Two-electron density-matrix bounds for quinoxaline (C₈H₆N₂), (10e, 10o)

The model geometry is planar C2v, with these bond lengths in Å: C1–C2 1.41; C1–C8, C2–C3 1.37; C3–C4, C7–C8 1.41; C4–N1, C7–N2 1.35; C4–C7 1.42; C5–N1, C6–N2 1.30; C5–C6 1.41; C1–H1, C2–H2 1.08; C3–H3, C8–H6 1.08; C5–H4, C6–H5 1.08. Angles: C7–C4–C3 119°, N1–C4–C3 120°, H3–C3–C4 118°, H2–C2–C3 120°, H4–C5–N1 117°. H is the Coulomb Hamiltonian of 10 electrons in the 10 natural orbitals of a ¹A₁ CASSCF/6-31G solution, with 29 inner orbitals (14 a₁, 1 a₂, 2 b₁, 12 b₂) kept full. This finite model is defined by its integrals in double precision, and its lower bounds say nothing about the continuum.

Orbitals (C2v labels; main atomic weights):
1 (a₁): σ(C5–C6); C5/C6 2p 43%, C5/C6 2s 37%
2 (b₂): σ(C5–N1, C6–N2); N 2p 54%, C5/C6 2p 27%
3 (a₁): σ(C–N, C–C); C5/C6 2p 59%, N 2p 36%
4 (b₁): π(C–N, C–C); C5/C6 2p 71%, N 2p 28%
5 (a₂): π(C–N); N 2p 68%, C5/C6 2p 24%
6 (b₁): π*(C–N); N 2p 62%, C5/C6 2p 28%
7 (a₂): π*(C–N, C–C); C5/C6 2p 75%, N 2p 24%
8 (a₁): σ*(C5–N1, C6–N2); C5/C6 2p 33%, N 2p 30%, C5/C6 2s 17%
9 (b₂): σ*(C–N, C–C); C5/C6 2s 50%, C5/C6 2p 21%
10 (b₂): σ*(C5–C6); C5/C6 2p 72%, N 2s 8%

The determinant Φ with occupations |2222200000⟩ lies at −415.1550 hartree. E is H's lowest singlet eigenvalue, in millihartree (mEh) from there, and −E will be called the correlation energy. How closely does each positivity condition bound E, and what does it forbid?

Energy bounds are rounded outwards (lower ones down, upper ones up). The gaps and percentages that follow come from the printed numbers, and are rounded down where marked ≥.

⟨H⟩ is linear in the one- and two-electron density matrices (the moments), so its minimum under conditions that every state obeys is a lower bound, here certified in interval arithmetic. The minimizing moments are called the optimum. With annihilators a, occupations n = a†a and their total N, ⟨B†B⟩ ≥ 0 for any linear combination B of monomials aa (D), a†a† (Q) or a†a (G). For aaa (T1) or a†aa (T2), the three-electron terms cancel in ⟨B†B + BB†⟩ ≥ 0. The moments are spin-invariant, and obey the sum rules ⟨X(N − 10)⟩ = ⟨XS_z⟩ = 0 for X = 1 or a†a. So the 10 electrons form 15 singlet and 30 triplet pairs, as do the 10 holes. The 719 distinct moments fill blocks of these sizes.
operators | A₁ | A₂ | B₁ | B₂
D, Q, spin 0 | 18 | 12 | 12 | 13
D, Q, spin 1 | 8 | 12 | 12 | 13
G, spin 0 | 26 | 24 | 24 | 26
G, spin 1 | 26 | 24 | 24 | 26
T1, spin 1/2 | 83 | 82 | 82 | 83
T1, spin 3/2 | 28 | 32 | 32 | 28
T2, spin 1/2 | 252 | 248 | 248 | 252
T2, spin 3/2 | 111 | 114 | 114 | 111

H couples Φ by V = 105 mEh to a function with occupations |2222020000⟩ that lies Δ = 648 above it, so those two alone reach about Δ/2 − √(V² + Δ²/4) = −17. Full CI (4,936 ¹A₁ functions) gives a state Ψ with the leading weights |2222200000⟩ 0.904, |2222020000⟩ 0.021, |2221111000⟩ 0.020, |2220202000⟩ 0.0051, |2220220000⟩ 0.0038, |2122110100⟩ 0.0037 and occupations 1.986, 1.979, 1.977, 1.944, 1.917, 0.089, 0.051, 0.022, 0.022, 0.015. Ψ proves E ≤ −147.455 and is numerically exact, so a lower bound's gap to that is its own slack. Among cheaper upper bounds, CISD (98 functions) gives −137.3, CISDT (522 functions) gives −138.3 and CISDTQ (1,694 functions) gives −147.16.

In the ladder, Pauli caps each spin orbital at one electron. An eigenvalue is the least value of a condition's mean square over B with coefficients of norm 1, and the last column has those below −10⁻⁵ of the next two conditions, at each optimum.
conditions | E ≥ | gap | gap over −E | seconds | eigenvalues
D | −8732 | 8584.545 | 5822% | 0.3 | Q −4.0, G −20
D+Pauli | −5684 | 5536.545 | 3755% | 0.2 | Q −1.0, G −6.6
DQ | −2503 | 2355.545 | 1597% | 0.3 | G −4.0, T1 −0.50
DG | −172.7 | 25.245 | 17% | 0.4 | Q −0.039, T1 −0.038
DQG | −168.7 | 21.245 | 14% | 0.5 | T1 −0.0089, T2 −0.014
DQG+T1 | −155.64 | 8.185 | 5.6% | 1.4 | T2 −0.0043
DQG+T2 | −148.390 | 0.935 | 0.63% | 10 | –
DQG+T1+T2 | −148.390 | 0.935 | 0.63% | 14 | –

D alone lets orbital 2 [σ(C5–N1, C6–N2)] hold 4.98 electrons, and Pauli closes 36% of the D gap.

The D+Pauli optimum violates Q, for example on orbitals 1 [σ(C5–C6)] and 3 [σ(C–N, C–C)]. For B = a†₁↑a†₃↑, B†B = (1−n₁↑)(1−n₃↑) = 1 − n₁↑ − n₃↑ + n₁↑n₃↑ has the rounded mean 0.000 in Ψ, but −0.997 in that optimum. In all, Q closes 57% of the D+Pauli gap. Imposing this inequality alone gives E ≥ −5544, or 4.4% of the gain from Q. All of Q on these 2 orbitals gives E ≥ −5236, or 14% of that gain.

The DQ optimum violates G, for example on orbitals 3 [σ(C–N, C–C)] and 6 [π*(C–N)]. For B = a†₃↑a₆↑, B†B = (1−n₃↑)n₆↑ = n₆↑ − n₃↑n₆↑ has the mean 0.002 in Ψ, but −1.191 in that optimum. In all, G closes 99.1% of the DQ gap. Imposing this inequality alone gives E ≥ −2499, or 0.2% of the gain from G. All of G on these 2 orbitals gives E ≥ −2498, or 0.2% of that gain.

The DG optimum violates Q, for example on orbitals 5 [π(C–N)] and 6 [π*(C–N)]. Take B₁ = a†₆↑a†₆↓ and B₂ = a†₅↑a†₅↓.
rounded mean of | Ψ | DG
B₁†B₁ = (1−n₆↑)(1−n₆↓) = 1 − n₆↑ − n₆↓ + n₆↑n₆↓ | 0.939 | 0.937
B₂†B₂ = (1−n₅↑)(1−n₅↓) = 1 − n₅↑ − n₅↓ + n₅↑n₅↓ | 0.025 | 0.025
B₁†B₂ = a₆↓a₆↑a†₅↑a†₅↓ = a†₅↑a†₅↓a₆↓a₆↑ | −0.144 | −0.167
In the last column the cross term's size exceeds the Cauchy–Schwarz limit √(0.937×0.025) = 0.153. For B = B₁ + 5B₂, ⟨B†B⟩ = 0.937 + 25×0.025 − 10×0.167 = −0.108, against 0.124 in Ψ. In all, Q closes 16% of the DG gap. Imposing this 2×2 block alone gains next to nothing. All of Q on these 2 orbitals gains next to nothing.

The DQG optimum violates T1, for example on orbitals 4 [π(C–N, C–C)], 5 [π(C–N)] and 7 [π*(C–N, C–C)]. Take B₁ = a₇↑a₅↓a₅↑ and B₂ = a₇↑a₄↓a₄↑ (braces are anticommutators).
rounded mean of | Ψ | DQG
{B₁†, B₁} = n₅↑n₅↓n₇↑ + (1−n₅↑)(1−n₅↓)(1−n₇↑) = 1 − n₅↑ − n₅↓ − n₇↑ + n₅↑n₅↓ + n₅↑n₇↑ + n₅↓n₇↑ | 0.031 | 0.037
{B₂†, B₂} = n₄↑n₄↓n₇↑ + (1−n₄↑)(1−n₄↓)(1−n₇↑) | 0.009 | −0.001
{B₁†, B₂} = [n₇↑ + (1−n₇↑)]a†₅↑a†₅↓a₄↓a₄↑ = a†₅↑a†₅↓a₄↓a₄↑ | 0.013 | 0.014
The last column's −0.001 for B₂ is already impossible, and the cross term makes it worse. For B = B₁ − 2B₂, ⟨B†B + BB†⟩ = 0.037 − 4×0.001 − 4×0.014 = −0.023, against 0.015 in Ψ. In all, T1 closes 61% of the DQG gap. Imposing this 2×2 block alone gains next to nothing. All of T1 on these 3 orbitals gains next to nothing.

The DQG optimum violates T2, for example on orbitals 4 [π(C–N, C–C)], 5 [π(C–N)] and 6 [π*(C–N)]. Take B₁ = a†₅↓a₆↑a₄↑ and B₂ = a†₄↓a₆↑a₅↑.
rounded mean of | Ψ | DQG
{B₁†, B₁} = n₄↑(1−n₅↓)n₆↑ + (1−n₄↑)n₅↓(1−n₆↑) = n₅↓ − n₄↑n₅↓ + n₄↑n₆↑ − n₅↓n₆↑ | 0.032 | 0.036
{B₂†, B₂} = (1−n₄↓)n₅↑n₆↑ + n₄↓(1−n₅↑)(1−n₆↑) | 0.009 | 0.000
{B₁†, B₂} = −[n₆↑ + (1−n₆↑)]a†₄↑a†₄↓a₅↓a₅↑ = −a†₄↑a†₄↓a₅↓a₅↑ | −0.013 | −0.014
In the last column B₂ has a mean square of about zero, which by Cauchy–Schwarz leaves no room for such a cross term. For B = B₁ + 2B₂, ⟨B†B + BB†⟩ = 0.036 + 4×0.000 − 4×0.014 = −0.020, against 0.016 in Ψ. In all, T2 closes 96% of the DQG gap. Imposing this 2×2 block alone gains next to nothing. All of T2 on these 3 orbitals gains next to nothing.

T2 closes 89% of the DQG+T1 gap. Its eigenvalue −0.0043 at that optimum belongs to B = 0.49 a†₆↑a₇↑a₅↑ + 0.39 a†₆↓a₇↓a₅↑ − 0.32 a†₄↓a₅↓a₅↑ + 0.20 n₇↓a₄↑ − 0.20 n₅↑a₄↑ + …

The optima's moments, here and above, are uncertified. In this selection, n with no arrow counts both spins, and S is an orbital's spin.
rounded mean of | Ψ | DQG+T1+T2 | DQG+T1 | DQG | DQ
n₁ | 1.986 | 1.985 | 1.984 | 1.979 | 1.000
n₂ | 1.979 | 1.979 | 1.976 | 1.975 | 1.000
n₃ | 1.977 | 1.976 | 1.972 | 1.974 | 1.000
n₄ | 1.944 | 1.943 | 1.942 | 1.936 | 1.000
n₅ | 1.917 | 1.916 | 1.912 | 1.903 | 1.000
n₆ | 0.089 | 0.090 | 0.096 | 0.103 | 1.000
n₇ | 0.051 | 0.051 | 0.054 | 0.059 | 1.000
n₈ | 0.022 | 0.023 | 0.025 | 0.026 | 1.000
n₉ | 0.022 | 0.022 | 0.023 | 0.024 | 1.000
n₁₀ | 0.015 | 0.015 | 0.016 | 0.020 | 1.000
a†₆↑a†₆↓a₅↓a₅↑ | −0.144 | −0.145 | −0.154 | −0.170 | 0.027
a†₇↑a†₇↓a₄↓a₄↑ | −0.074 | −0.074 | −0.083 | −0.094 | 0.026
a†₆↑a†₆↓a₄↓a₄↑ | −0.062 | −0.062 | −0.059 | −0.055 | −0.027
S₄·S₅ | −0.013 | −0.013 | −0.010 | −0.008 | −0.007
S₆·S₇ | −0.013 | −0.013 | −0.010 | −0.010 | 0.022

So −148.390 ≤ E ≤ −147.455. CISD provably holds at least 137.3/168.7 ≥ 81.3% of the correlation energy by DQG, and 137.3/148.390 ≥ 92.5% by DQG+T1+T2.